Three particles on a line with contact forces, of masses 1, 3 and 1

In the 1D continuum (ħ = 1), three particles with masses 1, 3 and 1 have
H = p₁²/2 + p₂²/6 + p₃²/2 − 6δ(x₁₂) − 2δ(x₁₃) − δ(x₂₃).
E is the bottom of the spectrum at zero total momentum, with no exchange symmetry imposed. Here xᵢⱼ = xᵢ − xⱼ.

Final and intermediate bounds are rounded outwards (lower ones down, upper ones up). Percentage gaps come from the printed bounds.

1. Pairs. If the momentum k is conjugate to a separation x, the lowest level of ak² − gδ(x) is −g²/(4a). A sum of such terms is at least the sum of their minima, and repulsions can be dropped. If each particle splits its kinetic energy equally among its pairs, they get a = 1/3, 1/2, 1/3, and E ≥ −(36/(1/3) + 4/(1/2) + 1/(1/3))/4 = −29.75.

2. Better shares. Each of these momenta is conjugate to its pair's separation, and is squared using p₁ + p₂ + p₃ = 0:
k₁₂ = 2p₁/3 − p₂/3, k₁₂² = 2p₁²/3 + p₂²/3 − 2p₃²/9
k₁₃ = p₁/6 − 5p₃/6, k₁₃² = p₁²/6 − 5p₂²/36 + 5p₃²/6
k₂₃ = 0.08p₂ − 0.92p₃, k₂₃² = −0.0736p₁² + 0.08p₂² + 0.92p₃²
The kinetic energy is at least 0.651k₁₂² + 0.503k₁₃² + 0.244k₂₃², term by term:
p₁²: (2/3)·0.651 + (1/6)·0.503 − 0.0736·0.244 ≤ 1/2
p₂²: (1/3)·0.651 − (5/36)·0.503 + 0.08·0.244 ≤ 1/6
p₃²: −(2/9)·0.651 + (5/6)·0.503 + 0.92·0.244 ≤ 1/2
So E ≥ −(36/0.651 + 4/0.503 + 1/0.244)/4 ≥ −16.84.

3. Local energy. The kinks of ψ = exp(−(1/4)(18|x₁₂| + 4|x₁₃| + 3|x₂₃|)) cancel every δ. With the particles in a given order, ψ decays along each gap at a rate that sums the coefficients across it. Let Q = Σ (change of rate at a particle)²/(its mass). With rates in units of 1/4, Hψ/ψ = −(1/32)Q. Up to symmetry the orders are
123: rates 22, 7; Q = 22² + 15²/3 + 7² = 608
132: rates 22, 21; Q = 22² + 1² + 21²/3 = 632
213: rates 21, 7; Q = 21²/3 + 14² + 7² = 392
By Barta's inequality the worst order, 132, gives E ≥ −(1/32)·632 = −19.75.

4. The same ψ as a trial state. An order's weight is its relative multiplicity (1 unless marked) over the product of its rates:
Σ weights = 1/154 + 1/462 + 1/147 = 25/1617 ≤ 0.015461,
Σ weights·Q = 608/154 + 632/462 + 392/147 = 1844/231 ≥ 7.9826,
so E ≤ −(1/32)·7.9826/0.015461 ≤ −16.13.

Result: −16.84 ≤ E ≤ −16.13. Relative to the trial state's total binding, 16.13, the gaps are 84.4% (equal shares), 4.4% (tuned shares) and 22.4% (local energy). Orders equivalent to 132 hold 14.0% of ψ², and those equivalent to 213, with the largest weight, hold 44.0%.

The same argument bounds each pair of fragments. Their largest Q add up to one of these values, each shown for one split:
23 and 1: 3²/3 + 3² = 12
13 and 2: 4² + 4² = 32
12 and 3: 18² + 18²/3 = 432
So the break-up threshold is at least −(1/32)·432 = −13.5, and the cluster is bound by at least 2.63.

Second case. Three particles with masses 1, 1 and 3 have
H = p₁²/2 + p₂²/2 + p₃²/6 − 3δ(x₁₂) − 6δ(x₁₃) − 4δ(x₂₃).

1. Pairs. If each particle splits its kinetic energy equally among its pairs, they get a = 1/2, 1/3, 1/3, and E ≥ −(9/(1/2) + 36/(1/3) + 16/(1/3))/4 = −43.5.

2. Better shares. Each of these momenta is conjugate to its pair's separation, and is squared using p₁ + p₂ + p₃ = 0:
k₁₂ = 0.4p₁ − 0.6p₂, k₁₂² = 0.4p₁² + 0.6p₂² − 0.24p₃²
k₁₃ = 0.7p₁ − 0.3p₃, k₁₃² = 0.7p₁² − 0.21p₂² + 0.3p₃²
k₂₃ = 0.8p₂ − p₃/5, k₂₃² = −0.16p₁² + 0.8p₂² + p₃²/5
The kinetic energy is at least 0.418k₁₂² + 0.581k₁₃² + 0.463k₂₃², term by term:
p₁²: 0.4·0.418 + 0.7·0.581 − 0.16·0.463 ≤ 1/2
p₂²: 0.6·0.418 − 0.21·0.581 + 0.8·0.463 ≤ 1/2
p₃²: −0.24·0.418 + 0.3·0.581 + 0.2·0.463 ≤ 1/6
So E ≥ −(9/0.418 + 36/0.581 + 16/0.463)/4 ≥ −29.52.

3. Local energy. The kinks of ψ = exp(−(3/2)(|x₁₂| + 3|x₁₃| + 2|x₂₃|)) cancel every δ. With rates in units of 3/2, Hψ/ψ = −(9/8)Q. Up to symmetry the orders are
123: rates 4, 5; Q = 4² + 1² + 5²/3 = 76/3
132: rates 4, 3; Q = 4² + 1²/3 + 3² = 76/3
213: rates 3, 5; Q = 3² + 2² + 5²/3 = 64/3
By Barta's inequality a worst order, 123, gives E ≥ −(9/8)·(76/3) = −28.5.

4. The same ψ as a trial state.
Σ weights = 1/20 + 1/12 + 1/15 = 0.2,
Σ weights·Q = (76/3)/20 + (76/3)/12 + (64/3)/15 = 4.8,
so E ≤ −(9/8)·4.8/0.2 = −27.

Result: −28.5 ≤ E ≤ −27. Relative to the trial state's total binding, 27, the gaps are 61.1% (equal shares), 9.3% (tuned shares) and 5.6% (local energy). Orders equivalent to 123 hold 25.0% of ψ², and those equivalent to 132, with the largest weight, hold 41.7%.

The same argument bounds each pair of fragments. Their largest Q add up to one of these values, each shown for one split:
23 and 1: 2² + 2²/3 = 16/3
13 and 2: 3² + 3²/3 = 12
12 and 3: 1² + 1² = 2
So the break-up threshold is at least −(9/8)·12 = −13.5, and the cluster is bound by at least 13.5.

Third case. Three particles with masses 1, 3 and 1 have
H = p₁²/2 + p₂²/6 + p₃²/2 − δ(x₁₂) − 2δ(x₁₃) − 2δ(x₂₃).

1. Pairs. If each particle splits its kinetic energy equally among its pairs, they get a = 1/3, 1/2, 1/3, and E ≥ −(1/(1/3) + 4/(1/2) + 4/(1/3))/4 = −5.75.

2. Better shares. Each of these momenta is conjugate to its pair's separation, and is squared using p₁ + p₂ + p₃ = 0:
k₁₂ = 2p₁/3 − p₂/3, k₁₂² = 2p₁²/3 + p₂²/3 − 2p₃²/9
k₁₃ = 5p₁/8 − 3p₃/8, k₁₃² = 5p₁²/8 − 15p₂²/64 + 3p₃²/8
k₂₃ = 0.4p₂ − 0.6p₃, k₂₃² = −0.24p₁² + 0.4p₂² + 0.6p₃²
The kinetic energy is at least 0.321k₁₂² + 0.663k₁₃² + 0.537k₂₃², term by term:
p₁²: (2/3)·0.321 + (5/8)·0.663 − 0.24·0.537 ≤ 1/2
p₂²: (1/3)·0.321 − (15/64)·0.663 + 0.4·0.537 ≤ 1/6
p₃²: −(2/9)·0.321 + (3/8)·0.663 + 0.6·0.537 ≤ 1/2
So E ≥ −(1/0.321 + 4/0.663 + 4/0.537)/4 ≥ −4.150.

3. Local energy. The kinks of ψ = exp(−(1/4)(3|x₁₂| + 4|x₁₃| + 6|x₂₃|)) cancel every δ. With rates in units of 1/4, Hψ/ψ = −(1/32)Q. Up to symmetry the orders are
123: rates 7, 10; Q = 7² + 3²/3 + 10² = 152
132: rates 7, 9; Q = 7² + 2² + 9²/3 = 80
213: rates 9, 10; Q = 9²/3 + 1² + 10² = 128
By Barta's inequality the worst order, 123, gives E ≥ −(1/32)·152 = −4.75.

4. The same ψ as a trial state.
Σ weights = 1/70 + 1/63 + 1/90 = 13/315 ≤ 0.041270,
Σ weights·Q = 152/70 + 80/63 + 128/90 = 1532/315 ≥ 4.8634,
so E ≤ −(1/32)·4.8634/0.041270 ≤ −3.682.

Result: −4.150 ≤ E ≤ −3.682. Relative to the trial state's total binding, 3.682, the gaps are 56.2% (equal shares), 12.7% (tuned shares) and 29.0% (local energy). Orders equivalent to 123 hold 34.6% of ψ², and those equivalent to 132, with the largest weight, hold 38.5%.

The same argument bounds each pair of fragments. Their largest Q add up to one of these values, each shown for one split:
23 and 1: 6²/3 + 6² = 48
13 and 2: 4² + 4² = 32
12 and 3: 3² + 3²/3 = 12
So the break-up threshold is at least −(1/32)·48 = −1.5, and the cluster is bound by at least 2.182.